Choosing N-representability conditions beyond P, Q and G: 6 electrons in 6 orbitals of the molecule CC1(N)NO1 with its C1–C2 bond stretched to 3.15 Å

The molecule C₂H₆N₂O (SMILES CC1(N)NO1, with its heavy atoms numbered from the left), with its C1–C2 bond stretched from 1.51 to 3.15 Å. Bond lengths in Å: C2–N4 1.41; C1–H7 1.09. We keep 6 electrons in 6 atom-centred combinations of RHF/6-31G orbitals, and freeze the other 34. They are 1 = sp(C2→N4), 2 = sp(N4→C2), 3 = p(C1→C2), 4 = sp(C2→C1), 5 = sp(C1→H7), 6 = s(H7).

H = Σ h_pq E_pq + ½ Σ (pq|rs)(E_pq E_rs − δ_qr E_ps), where E_pq = a_p†a_q + b_p†b_q, and a and b annihilate up and down electrons. Our bounds are for this finite model, defined by these rounded integrals, with h_pq = h_qp, (pq|rs) = (qp|rs) = (rs|pq) and all others zero. Repulsion integrals under 2 were replaced by their mean field. All energies are in millihartree.
h11 = −2048, h22 = −2000, h33 = −1838, h44 = −2031, h55 = −1938, h66 = −1601, h12 = −477, h14 = −121, h15 = 3, h16 = −1, h23 = −9, h24 = −32, h25 = −2, h34 = −42, h35 = −77, h36 = 21, h45 = 5, h46 = 2, h56 = −428
(11|11) = 784, (11|22) = 497, (11|33) = 198, (11|44) = 560, (11|55) = 160, (11|66) = 136, (22|22) = 903, (22|33) = 167, (22|44) = 335, (22|55) = 134, (22|66) = 114, (33|33) = 537, (33|44) = 241, (33|55) = 549, (33|66) = 341, (44|44) = 662, (44|55) = 199, (44|66) = 164, (55|55) = 794, (55|66) = 491, (66|66) = 824
(12|12) = 14, (14|14) = 53, (24|24) = 4, (34|34) = 5, (35|35) = 56, (36|36) = 6, (56|56) = 13
(11|12) = 26, (11|13) = 4, (11|14) = 37, (11|23) = −2, (11|24) = 2, (11|34) = −15, (11|35) = 8, (11|36) = 4, (22|12) = 14, (22|13) = 6, (22|14) = 29, (22|23) = −5, (22|24) = −33, (22|34) = −9, (22|35) = 5, (22|36) = 3, (33|13) = −2, (33|14) = 2, (33|23) = 2, (33|24) = 4, (33|34) = −8, (33|35) = 16, (33|36) = 11, (33|45) = −2, (33|56) = −9, (44|12) = −3, (44|13) = −3, (44|14) = 15, (44|24) = 16, (44|34) = −6, (44|35) = 13, (44|36) = 7, (55|13) = −2, (55|15) = 2, (55|23) = 2, (55|24) = 3, (55|34) = −16, (55|35) = 5, (55|45) = −2, (55|46) = −2, (55|56) = 6, (66|13) = −2, (66|14) = −2, (66|24) = 3, (66|34) = −4, (66|35) = −4, (66|36) = −24, (66|46) = −8, (66|56) = 24
(12|14) = 8, (13|14) = −2, (14|24) = −5, (14|34) = −2, (34|35) = 2, (35|36) = 2, (35|45) = −4, (36|56) = −3

How cheaply can we bound the energy E of the lowest singlet to within 0.2? The variational 2-RDM (two-electron reduced density matrix) lower bound, or bootstrap, is a semidefinite program. Its unknowns are the one- and two-body moments (expectation values), and it minimizes ⟨H⟩ under conditions that the true state meets. The moments that it finds, the minimizer, need not be those of any state. They can be taken real, and averaged over spin rotations. We start with the sum rules ⟨N⟩ = 6, ⟨E_pq N⟩ = 6⟨E_pq⟩ and ⟨S²⟩ = 0, and with ⟨O†O⟩ ≥ 0 for every O that removes two electrons (the P condition), adds two (Q) or moves one (G). At each step we try further conditions, going on to larger ones, up to a limit, if none gains much. We shortlist them by their results, and from that list keep the cheapest that meets the target, or else the cheapest that gains at least nine tenths as much as the best.

For orbital 1, say, α1 = a1†a1, β1 = b1†b1, α1′ = 1 − α1, n1 = E11, m1 = 2 − n1, q1 = n1 − 1, S1 is its spin, and s1 projects on single occupation. A configuration lists the number of electrons in each orbital. The upper bound comes from a trial state, here the lowest singlet eigenvector, at −8770.583. Its main configurations, with their weights rounded down, are 111111 27.1%, 021111 13.0%, 111120 11.9%, 111102 7.2%, 201111 6.6%, 021120 5.7%. Numbers are computed in floating point unless they are called proved. Proved bounds are rounded outwards. Unproved energies and gains can be off by 1 in their last digit, as we round them so that they add up. Working uses the printed numbers, an expectation value given without working uses the unrounded moments, and a 0 may be a small number rounded.

Step 1. P, Q and G give −8774.359, which leaves a gap of 3.776. We show a few of the moments, rounded, in units of 10⁻⁴. We mostly pick ones that differ a lot from the trial state's, or that a test below depends on.
moment | meaning | trial state | minimizer
q4q5 | excess electrons in sp(C2→C1) times excess electrons in sp(C1→H7) | 299 | 366
S1·S4 | spin correlation of sp(C2→N4) and sp(C2→C1) | 143 | 255
S2·S3 | spin correlation of sp(N4→C2) and p(C1→C2) | 105 | 213
S3·S5 | spin correlation of p(C1→C2) and sp(C1→H7) | 187 | 307
S4·S5 | spin correlation of sp(C2→C1) and sp(C1→H7) | −204 | −314
E41² | a pair from sp(C2→N4) to sp(C2→C1) | −33 | −115
E53² | a pair from p(C1→C2) to sp(C1→H7) | −56 | −128
Against the trial state, the minimizer changes the terms of H that move no electrons by −8.06. Among the others, it saves most on moving a pair from sp(C2→N4) to sp(C2→C1) (−0.43), then a pair from p(C1→C2) to sp(C1→H7) (−0.40), then two electrons from p(C1→C2) and sp(C2→C1) to sp(C1→H7) (−0.18).

Erdahl's T1 condition is ⟨O†O + OO†⟩ ≥ 0 for any sum O of products of three annihilators. The three-body terms cancel. T2 is like T1, but for products of a creator followed by two annihilators. The negative eigenvalues of the whole T1 matrix, over spin orbitals, add up to −1136 in those units, with most weight on products of the orbitals 356 (11%), 124 (11%), 456 (7%) and 123 (7%). Those of T2 add up to −4634, led by 4†56 (4%), 3†34 (3%), 4†34 (3%) and 3†12 (3%).

To find the numbered tests, we scan thousands of simple inequalities at the minimizer, and pick a few that it breaks, favouring short ones with a large estimated gain. For contrast, we sometimes add one that it meets.

(1) The spin of s(H7) can couple to sp(C1→H7) only while that holds one electron, and S5·S6 is −¾ in a singlet and ¼ in a triplet. So S5·S6 ≥ −¾ s5.
⟨¾ s5 + S5·S6⟩ = ¾(5856) + (−4381) = 11, so it holds. The trial state gives 19.2.

(2) This tests the amplitude for moving two electrons from p(C1→C2) and sp(C2→C1) to sp(C1→H7) with the T2 operators u = b4†a5a6 and v = b5†a3a6, writing (u,v) for ⟨u†v + vu†⟩.
(u,u) = ⟨β4′α5α6 + β4α5′α6′⟩ = ⟨¼ − ¼ q4q5 − ¼ q4q6 + ¼ q5q6 + ⅓ S4·S5 + ⅓ S4·S6 + ⅓ S5·S6⟩ = 2500 − ¼(366) − ¼(−344) + ¼(−4112) + ⅓(−314) + ⅓(276) + ⅓(−4381) = −6.5, which is already impossible
(v,v) = ⟨α3β5′α6 + α3′β5α6′⟩ = ⟨¼ − ¼ q3q5 + ¼ q3q6 − ¼ q5q6 + ⅓ S3·S5 + ⅓ S3·S6 + ⅓ S5·S6⟩ = 2500 − ¼(−386) + ¼(330) − ¼(−4112) + ⅓(307) + ⅓(−311) + ⅓(−4381) ≈ 2245
(u,v) = ⟨−a5†b5†b4a3⟩ = ⟨−½ E53E54⟩ = −½(300) = −150
For O = 20u + v, (O,O) = 400(−6.5) + 2245 + 40(−150) = −6355, which is impossible. The trial state gives 1865.

(3) An odd number of electrons in sp(C2→C1), sp(C1→H7) and s(H7) leaves a net spin. With Y = q4 − q5 − q6 and T = S4 + S5 + S6, Y + 2Tz is odd, so its square is at least 1, and averaging over rotations gives 3Y² + 4T² ≥ 3.
⟨Y²⟩ = ⟨3 − s4 − s5 − s6 − 2 q4q5 − 2 q4q6 + 2 q5q6⟩ = 30000 − 7985 − 5856 − 5880 − 2(366) − 2(−344) + 2(−4112) = 2011
⟨T²⟩ = ⟨¾ s4 + ¾ s5 + ¾ s6 + 2 S4·S5 + 2 S4·S6 + 2 S5·S6⟩ = ¾(7985) + ¾(5856) + ¾(5880) + 2(−314) + 2(276) + 2(−4381) ≈ 5953
⟨3Y² + 4T² − 3⟩ = 3(2011) + 4(5953) − 30000 = −155, which is impossible. The trial state gives 73.

T2′ extends T2 by letting each of its two squares add its own single annihilators, on any of the same orbitals, to O. Braces limit O to some orbitals. Three sets in braces give the orbitals for each of O's three factors. Doublet or quartet limits O to that spin. We can ask that a few orbitals have a positive reduced density matrix, with only the electron numbers and spins that the other orbitals can complete. Its higher moments are new unknowns, shared with any other condition on those orbitals.
A condition's cost is its number of Lagrange multipliers: one for an equation or inequality, and r(r + 1)/2 for each spin block with r rows, which makes 2034 for P, Q and G. Its least eigenvalue is that of its matrix at the current minimizer, in the moments' units, with a row for each distinct product of operators. Its gain is the rise in the bound when we add it and solve again. A density matrix has a row for each allowed state. Higher moments are chosen to make the least eigenvalue as large as possible, even where kept conditions share them.
To search for good orbitals for a type of condition, we estimate the gains of many choices, solve with up to three of the most promising, and list the best. Other candidates may just take the orbitals of a numbered test. In all we solve with 15 conditions, and list 10.
condition | cost | least eigenvalue | gain
(2) with any coefficients | 3 | −16 | 0.309
(1) for every choice of orbitals | 30 | – | 0.000
doublet T2 on {3,4}†{5,6}{5,6} | 36 | −38 | 0.606
T2′ on {4}†{5}{6} | 37 | −6.2 | 0.053
T2 on {4,5}†{6}{3,5} | 46 | −16 | 0.351
quartet T1 on {1,2,3,4,5} | 55 | −28 | 0.355
(3) for every choice of orbitals | 60 | – | 0.053
density matrix of {4,5,6} | 105 | −2.3 | 1.053
density matrix of {3,5,6} | 105 | −2.6 | 1.803
T2 on {3,4,5,6}†{6}{3,5} | 172 | −38 | 0.933
We keep the density matrix of {3,5,6}, and the gap falls to 1.973.

Step 2.
moment | meaning | trial state | minimizer
q1q4 | excess electrons in sp(C2→N4) times excess electrons in sp(C2→C1) | −378 | −422
S1·S3 | spin correlation of sp(C2→N4) and p(C1→C2) | −162 | −283
S1·S4 | spin correlation of sp(C2→N4) and sp(C2→C1) | 143 | 270
S2·S3 | spin correlation of sp(N4→C2) and p(C1→C2) | 105 | 234
E41² | a pair from sp(C2→N4) to sp(C2→C1) | −33 | −108

The negative eigenvalues of T1 add up to −914, led by 124 (9%), 134 (7%), 123 (7%) and 234 (6%). Those of T2 add up to −3812, led by 3†12 (3%), 4†12 (3%), 4†34 (3%) and 3†34 (3%).

(4) This tests the spins and occupations of sp(C2→N4), sp(N4→C2) and sp(C2→C1) with the T1 operators u = a1a2b4, v = b1a2a4 and w = a2a3b3.
(u,u) = ⟨α1α2β4 + α1′α2′β4′⟩ = ⟨¼ + ¼ q1q2 + ¼ q1q4 + ¼ q2q4 + ⅓ S1·S2 − ⅓ S1·S4 − ⅓ S2·S4⟩ = 1
(v,v) = ⟨β1α2α4 + β1′α2′α4′⟩ = ⟨¼ + ¼ q1q2 + ¼ q1q4 + ¼ q2q4 − ⅓ S1·S2 − ⅓ S1·S4 + ⅓ S2·S4⟩ = 2696
(w,w) = ⟨α2α3β3 + α2′α3′β3′⟩ = ⟨½ − ½ s3 + ½ q2q3⟩ = 796
(u,v) = ⟨−a1†b4†b1a4⟩ = ⟨⅔ S1·S4⟩ = 180
(u,w) = ⟨−a1†b4†b3a3⟩ = ⟨−½ E13E43⟩ = 40
(v,w) = ⟨a4†b1†b3a3⟩ = ⟨½ E13E43⟩ = −40
For O = 17u − v − w, (O,O) = 289(1) + 2696 + 796 − 34(180) − 34(40) + 2(−40) = −3779, which is impossible. The trial state gives 862. Mixing in 3779/4641 ≈ 81% of the trial state would repair it, so alone it can close at most that much of the gap.

(5) This tests the amplitude for moving two electrons from sp(N4→C2) to p(C1→C2) and sp(C2→C1) with the T2 operators u = b3†a1a2, v = b4†a1a2 and w = b2†a1a4.
(u,u) = ⟨α1α2β3′ + α1′α2′β3⟩ = ⟨¼ + ¼ q1q2 − ¼ q1q3 − ¼ q2q3 + ⅓ S1·S2 + ⅓ S1·S3 + ⅓ S2·S3⟩ = 1
(v,v) = ⟨α1α2β4′ + α1′α2′β4⟩ = ⟨¼ + ¼ q1q2 − ¼ q1q4 − ¼ q2q4 + ⅓ S1·S2 + ⅓ S1·S4 + ⅓ S2·S4⟩ = 34
(w,w) = ⟨α1β2′α4 + α1′β2α4′⟩ = ⟨¼ − ¼ q1q2 + ¼ q1q4 − ¼ q2q4 + ⅓ S1·S2 + ⅓ S1·S4 + ⅓ S2·S4⟩ = 1912
(u,v) = ⟨b4†b3 − b4†b3α1 − b4†b3α2⟩ = ⟨−⅙ E43 − ⅓ E43q1 − ⅓ E43q2 − ⅙ E13E41 − ⅙ E23E42⟩ = 19
(u,w) = ⟨−a4†b3†b2a2⟩ = ⟨−½ E32E42⟩ = 116
(v,w) = ⟨−a4†b4†b2a2⟩ = ⟨−½ E42²⟩ = 23
For O = 17u − 6v − w, (O,O) = 289(1) + 36(34) + 1912 − 204(19) − 34(116) + 12(23) = −4119, which is impossible. The trial state gives 2030.

We solve with 18 conditions, and list 10.
condition | cost | least eigenvalue | gain
(4) alone | 1 | – | 0.297
(5) with any coefficients | 6 | −13 | 0.092
(4) with any coefficients | 6 | −13 | 0.312
T2 on {1,2,3,4}†{1}{2} | 46 | −18 | 0.257
quartet T1 on {1,2,3,4,6} | 55 | −13 | 0.126
T2 on {2,3,4}†{1}{2,4} | 99 | −22 | 0.355
density matrix of {4,5,6} | 105 | −0.25 | 0.011
density matrix of {1,2,4} | 105 | −2.4 | 0.895
doublet T2 on {1,2,3,4}†{1}{2,3} | 136 | −27 | 0.490
T2′ on {1,3,4}†{2}{1,2} | 159 | −25 | 0.322
The last addition has cut the gain of the density matrix of {4,5,6} from 1.053 to 0.011. We keep the density matrix of {1,2,4}, and the gap falls to 1.078.

Step 3.
moment | meaning | trial state | minimizer
q1q4 | excess electrons in sp(C2→N4) times excess electrons in sp(C2→C1) | −378 | −408
S2·S3 | spin correlation of sp(N4→C2) and p(C1→C2) | 105 | 123
S4·S6 | spin correlation of sp(C2→C1) and s(H7) | 168 | 181
E43 | an electron from p(C1→C2) to sp(C2→C1) | 7431 | 7446
E31m1 | an electron from sp(C2→N4) to p(C1→C2), times holes in sp(C2→N4) | −352 | −329

The negative eigenvalues of T1 add up to −848, led by 356 (7%), 124 (6%), 234 (5%) and 456 (5%). Those of T2 add up to −3760, led by 3†12 (2%), 3†34 (2%), 4†34 (2%) and 6†56 (2%).

(6) This tests the amplitude for moving an electron from p(C1→C2) to sp(C2→C1) with the T1 operators u = a1a2a4 and v = a1a2a3.
(u,u) = ⟨α1α2α4 + α1′α2′α4′⟩ = ⟨¼ + ¼ q1q2 + ¼ q1q4 + ¼ q2q4 + ⅓ S1·S2 + ⅓ S1·S4 + ⅓ S2·S4⟩ = 0
(v,v) = ⟨α1α2α3 + α1′α2′α3′⟩ = ⟨¼ + ¼ q1q2 + ¼ q1q3 + ¼ q2q3 + ⅓ S1·S2 + ⅓ S1·S3 + ⅓ S2·S3⟩ = 8
(u,v) = ⟨−a4†a3 + a4†a3α1 + a4†a3α2⟩ = ⟨−⅙ E43 + ⅙ E43q1 + ⅙ E43q2 − ⅙ E13E41 − ⅙ E23E42⟩ = −10
For O = 2u + v, (O,O) = 4(0) + 8 + 4(−10) = −32, which is impossible. The trial state gives 0.4.

(7) This tests the amplitude for moving an electron from p(C1→C2) to sp(C2→C1) with the T2 operators u = b3†a1a2, v = b1†a1a2, w = b4†a1a2 and x = b2†a1a4.
(u,u) = ⟨α1α2β3′ + α1′α2′β3⟩ = ⟨¼ + ¼ q1q2 − ¼ q1q3 − ¼ q2q3 + ⅓ S1·S2 + ⅓ S1·S3 + ⅓ S2·S3⟩ = 7
(v,v) = ⟨α1β1′α2 + α1′β1α2′⟩ = ⟨½ s1 + ⅔ S1·S2⟩ = 14
(w,w) = ⟨α1α2β4′ + α1′α2′β4⟩ = ⟨¼ + ¼ q1q2 − ¼ q1q4 − ¼ q2q4 + ⅓ S1·S2 + ⅓ S1·S4 + ⅓ S2·S4⟩ = 37
(x,x) = ⟨α1β2′α4 + α1′β2α4′⟩ = ⟨¼ − ¼ q1q2 + ¼ q1q4 − ¼ q2q4 + ⅓ S1·S2 + ⅓ S1·S4 + ⅓ S2·S4⟩ = 1930
(u,v) = ⟨b3†b1 − b3†b1α1 − b3†b1α2⟩ = ⟨−⅓ E31 + ½ E31m1 − ⅓ E31q2 − ⅙ E21E32⟩ = 1
(u,w) = ⟨b4†b3 − b4†b3α1 − b4†b3α2⟩ = ⟨−⅙ E43 − ⅓ E43q1 − ⅓ E43q2 − ⅙ E13E41 − ⅙ E23E42⟩ = 19
(u,x) = ⟨−a4†b3†b2a2⟩ = ⟨−½ E32E42⟩ = 33
(v,w) = ⟨b4†b1 − b4†b1α1 − b4†b1α2⟩ = ⟨−⅓ E41 + ½ E41m1 − ⅓ E41q2 − ⅙ E21E42⟩ = −8
(v,x) = ⟨−a4†b1†b2a2⟩ = ⟨−½ E12E42⟩ = −116
(w,x) = ⟨−a4†b4†b2a2⟩ = ⟨−½ E42²⟩ = 21
For O = 20u − 12v − 11w − x, (O,O) = 400(7) + 144(14) + 121(37) + 1930 − 480(1) − 440(19) − 40(33) + 264(−8) + 24(−116) + 22(21) = −3371, which is impossible. The trial state gives 1165.

The Brillouin conditions are ⟨[H, E_pq]⟩ = 0, which holds in any eigenstate.
We solve with 28 conditions, and list 12.
condition | cost | least eigenvalue | gain
T1 on {1}{2}{3,4} | 13 | −7.2 | 0.058
density matrix of {1,3} | 15 | 101 | 0.000
Brillouin conditions | 15 | – | 0.180
T2 on {1,2,3,4}†{1}{2} | 46 | −4.6 | 0.012
quartet T1 on {1,2,3,4,5} | 55 | −11 | 0.156
doublet T2 on {3,4}†{1,2}{1,2,4} | 136 | −9.0 | 0.029
T2 on {1,2,3,4}†{1}{2,4} | 172 | −6.4 | 0.032
T2′ on {3,4}†{1}{1,2,4} | 181 | −7.7 | 0.018
T1 on {1,2,3,4} | 220 | −15 | 0.214
T1 on {3,6}{3,5,6}{1,4,5,6} | 328 | −16 | 0.363
T2′ on {1,3,4}†{6}{3,5,6} | 346 | −17 | 0.058
doublet T2 on {1,3,4,6}†{4,6}{5,6} | 406 | −19 | 0.075
We keep T1 on {3,6}{3,5,6}{1,4,5,6}, and the gap falls to 0.715.

Step 4. The unit is now 10⁻⁵.
moment | meaning | trial state | minimizer
q1q4 | excess electrons in sp(C2→N4) times excess electrons in sp(C2→C1) | −3777 | −4059
S2·S3 | spin correlation of sp(N4→C2) and p(C1→C2) | 1050 | 1149
S2·S5 | spin correlation of sp(N4→C2) and sp(C1→H7) | 36 | −36
E32 | an electron from sp(N4→C2) to p(C1→C2) | −4639 | −4494
E43 | an electron from p(C1→C2) to sp(C2→C1) | 74307 | 74401
Against the trial state, the minimizer changes the terms of H that move no electrons by −1.05. Among the others, it saves most on moving an electron from p(C1→C2) to sp(C2→C1) (−0.25), then a pair from sp(C2→N4) to sp(C2→C1) (−0.09).

The negative eigenvalues of T1 add up to −9334, led by 256 (7%), 156 (5%), 126 (5%) and 125 (4%). Those of T2 add up to −46808, led by 5†26 (2%), 6†15 (2%), 1†26 (2%) and 2†15 (2%).

(8) This tests the amplitude for moving an electron from sp(N4→C2) to p(C1→C2) with the T1 operators u = a1a2a4 and v = a1a3a4.
(u,u) = ⟨α1α2α4 + α1′α2′α4′⟩ = ⟨¼ + ¼ q1q2 + ¼ q1q4 + ¼ q2q4 + ⅓ S1·S2 + ⅓ S1·S4 + ⅓ S2·S4⟩ = 1
(v,v) = ⟨α1α3α4 + α1′α3′α4′⟩ = ⟨¼ + ¼ q1q3 + ¼ q1q4 + ¼ q3q4 + ⅓ S1·S3 + ⅓ S1·S4 + ⅓ S3·S4⟩ = 124
(u,v) = ⟨−a3†a2 + a3†a2α1 + a3†a2α4⟩ = ⟨−⅙ E32 + ⅙ E32q1 + ⅙ E32q4 − ⅙ E12E31 − ⅙ E42E34⟩ = −66
For O = 3u + v, (O,O) = 9(1) + 124 + 6(−66) = −263, which is impossible. The trial state gives 126.

We solve with 22 conditions, and list 10.
condition | cost | least eigenvalue | gain
(8) with any coefficients | 3 | −28 | 0.006
quartet T1 on {1,2,3,4,5} | 55 | −103 | 0.024
density matrix of {1,2,3} | 105 | −7.4 | 0.021
T2 on {5,6}†{1,2}{2,4} | 126 | −188 | 0.003
T2′ on {5,6}†{1,2}{1,2} | 139 | −210 | 0.003
quartet T1 | 210 | −159 | 0.035
doublet T2 on {3,5,6}†{2,4}{1,2,4} | 300 | −253 | 0.004
T2 on {1,2,3,4,6}†{1,2}{1,4} | 750 | −73 | 0.043
density matrix of {2,3,4,5} | 860 | −4.3 | 0.471
T1 on {1,2,3,4,5} | 875 | −162 | 0.158
We keep the density matrix of {2,3,4,5}, and the gap falls to 0.244.

Step 5.
moment | meaning | trial state | minimizer
q2q6 | excess electrons in sp(N4→C2) times excess electrons in s(H7) | −1920 | −2139
S2·S5 | spin correlation of sp(N4→C2) and sp(C1→H7) | 36 | 9
E41 | an electron from sp(C2→N4) to sp(C2→C1) | 4894 | 4981
E12E41 | electrons from sp(N4→C2) to sp(C2→N4) and from sp(C2→N4) to sp(C2→C1) | 1350 | 1497
E32E43 | electrons from sp(N4→C2) to p(C1→C2) and from p(C1→C2) to sp(C2→C1) | −11025 | −10705

The negative eigenvalues of T1 add up to −5179, led by 456 (8%), 123 (8%), 124 (6%) and 256 (6%). Those of T2 add up to −24107, led by 1†12 (3%), 6†56 (2%), 2†12 (2%) and 5†56 (2%).

(9) This tests the amplitude for moving an electron from sp(N4→C2) to sp(C2→C1) with the T1 operators u = a1a2a3 and v = a1a3a4.
(u,u) = ⟨α1α2α3 + α1′α2′α3′⟩ = ⟨¼ + ¼ q1q2 + ¼ q1q3 + ¼ q2q3 + ⅓ S1·S2 + ⅓ S1·S3 + ⅓ S2·S3⟩ = 8
(v,v) = ⟨α1α3α4 + α1′α3′α4′⟩ = ⟨¼ + ¼ q1q3 + ¼ q1q4 + ¼ q3q4 + ⅓ S1·S3 + ⅓ S1·S4 + ⅓ S3·S4⟩ = 137
(u,v) = ⟨a4†a2 − a4†a2α1 − a4†a2α3⟩ = ⟨⅙ E42 − ⅙ E42q1 − ⅙ E42q3 + ⅙ E12E41 + ⅙ E32E43⟩ = 96
For O = 2u − v, (O,O) = 4(8) + 137 − 4(96) = −215, which is impossible. The trial state gives 88. So alone it can close at most 215/303 ≈ 71% of the gap.

We solve with 16 conditions, and list 8.
condition | cost | least eigenvalue | gain
(9) alone | 1 | – | 0.035
(9) with any coefficients | 3 | −44 | 0.057
density matrix of {1,2,3} | 105 | −2.2 | 0.019
quartet T1 | 210 | −133 | 0.108
T2 on {1,2}†{3,4}{1,2,3} | 308 | −24 | 0.024
T1 on {1,2,3,4,5} | 875 | −176 | 0.140
T2′ on {1,2,3,4}†{1,4}{2,3} | 956 | −102 | 0.062
doublet T2 on {2,3,4,5}†{5,6}{3,4,5} | 990 | −90 | 0.040
The last addition has raised the gain of quartet T1 from 0.035 to 0.108. We keep (9) with any coefficients, and the gap falls to 0.187.

These five additions cost 1401, and meet the target. Leaving out each addition in turn would lose 0.074, 0.505, 0.212, 0.527 and 0.057. For comparison, P, Q and G would leave 0.542 with all of T1 at a cost of 2695, or 0.035 with all of T2′ at a cost of 30201.

For the conditions that we kept, the Lagrange multipliers write H as a constant plus terms with nonnegative expectation values (a sum-of-squares certificate, too long to print). Rounding them and the trial state, checking in exact arithmetic and rounding the result outwards proves −8770.771 ≤ E ≤ −8770.583.
Evaluating the certificate in the trial state shows where the remaining gap is, rounded so as to add up: 0.012 in P, 0.009 in Q, 0.103 in G, 0.005 in the density matrix of {3,5,6}, 0.010 in the density matrix of {1,2,4}, 0.017 in T1 on {3,6}{3,5,6}{1,4,5,6}, 0.020 in the density matrix of {2,3,4,5} and 0.011 in (9) with any coefficients.